Ground state of 4 logarithmic charges on the half-line x > −6 beside 2 fixed charges

4 classical unit charges move on the half-line x > −6, with the pair energy −ln|x − x′|. Each also has the energy U(x) = (1/2)x − (3/2) ln|x + 6| − (3/2) ln|x|, from a uniform field, a charge 3/2 fixed at −6 and a charge 3/2 fixed at 0. Find the lowest energy E₀, and how many charges lie on each side of 0.

Bounds, including the cost of any other n, are rounded outwards (lower ones down, upper ones up). Gaps come from the printed bounds.

With the order fixed, and the number n of charges left of 0, every term is convex, so the energy lies above its tangent plane and a stationary point is that sector's minimum. Following Stieltjes, let y = Π(x − x_i). The force on x_i from the other mobile charges is y″/(2y′), and must equal U′ = 1/2 − (3/2)/(x + 6) − (3/2)/x. So (x² + 6x)y″ + (−x² + 18)y′ vanishes at all 4 zeros of y, and is a multiple of y. The leading power fixes the factor as −4x + λ, with λ still free.

Moving −4xy to the left leaves a tridiagonal eigenvalue problem for λ:
1 ↦ 4x
x ↦ 3x² + 18
x² ↦ 2x³ + 2x² + 48x
x³ ↦ x⁴ + 6x³ + 90x²
x⁴ ↦ 12x⁴ + 144x³
The leading minors of λ minus this matrix, by the three-term recursion, are
λ
λ² − 72
λ³ − 2λ² − 216λ + 144
λ⁴ − 8λ³ − 384λ² + 1440λ + 12096
λ⁵ − 20λ⁴ − 432λ³ + 6336λ² + 25920λ − 165888

The last has 5 real roots. Each gives a y with a different n, as isolating its zeros in interval arithmetic shows, so every sector is covered. Σx and E use the unrounded zeros.
λ | Σx | zeros | n | E, at least
−17.863 | 29.863 | 1.701, 4.495, 8.671, 14.996 | 0 | −21.7870
−6.442 | 18.442 | −4.636, 2.818, 6.968, 13.292 | 1 | −26.4035
3.857 | 8.143 | −5.027, −3.311, 5.015, 11.466 | 2 | −27.882707
14.286 | −2.286 | −5.236, −3.957, −2.173, 9.082 | 3 | −26.5080
26.162 | −14.162 | −5.384, −4.37, −2.988, −1.42 | 4 | −22.0489
Each sector attains its E, so −27.882707 ≤ E₀ ≤ −27.882706, with n = 2. Any other n costs at least 1.3 more. For n = 2, y ≈ x⁴ − 8.143x³ − 63.28x² + 205.1x + 957.1.

Cluster bounds, for comparison. Averaging over all subsets of m charges, E is 12/(m(m − 1)) times the mean energy of a subset in the weaker field tU, with t = (m − 1)/3. The same equation gives a subset's minimum. The last column is the gap per pair, relative to the unit coupling.
m | t | best positions | minimum | factor | lower bound | gap
2 | 1/3 | −4.576, 8.71 | −5.26136 | 6 | −31.569 | 61%
3 | 2/3 | −5.052, −2.843, 9.002 | −14.20485 | 2 | −28.410 | 8.8%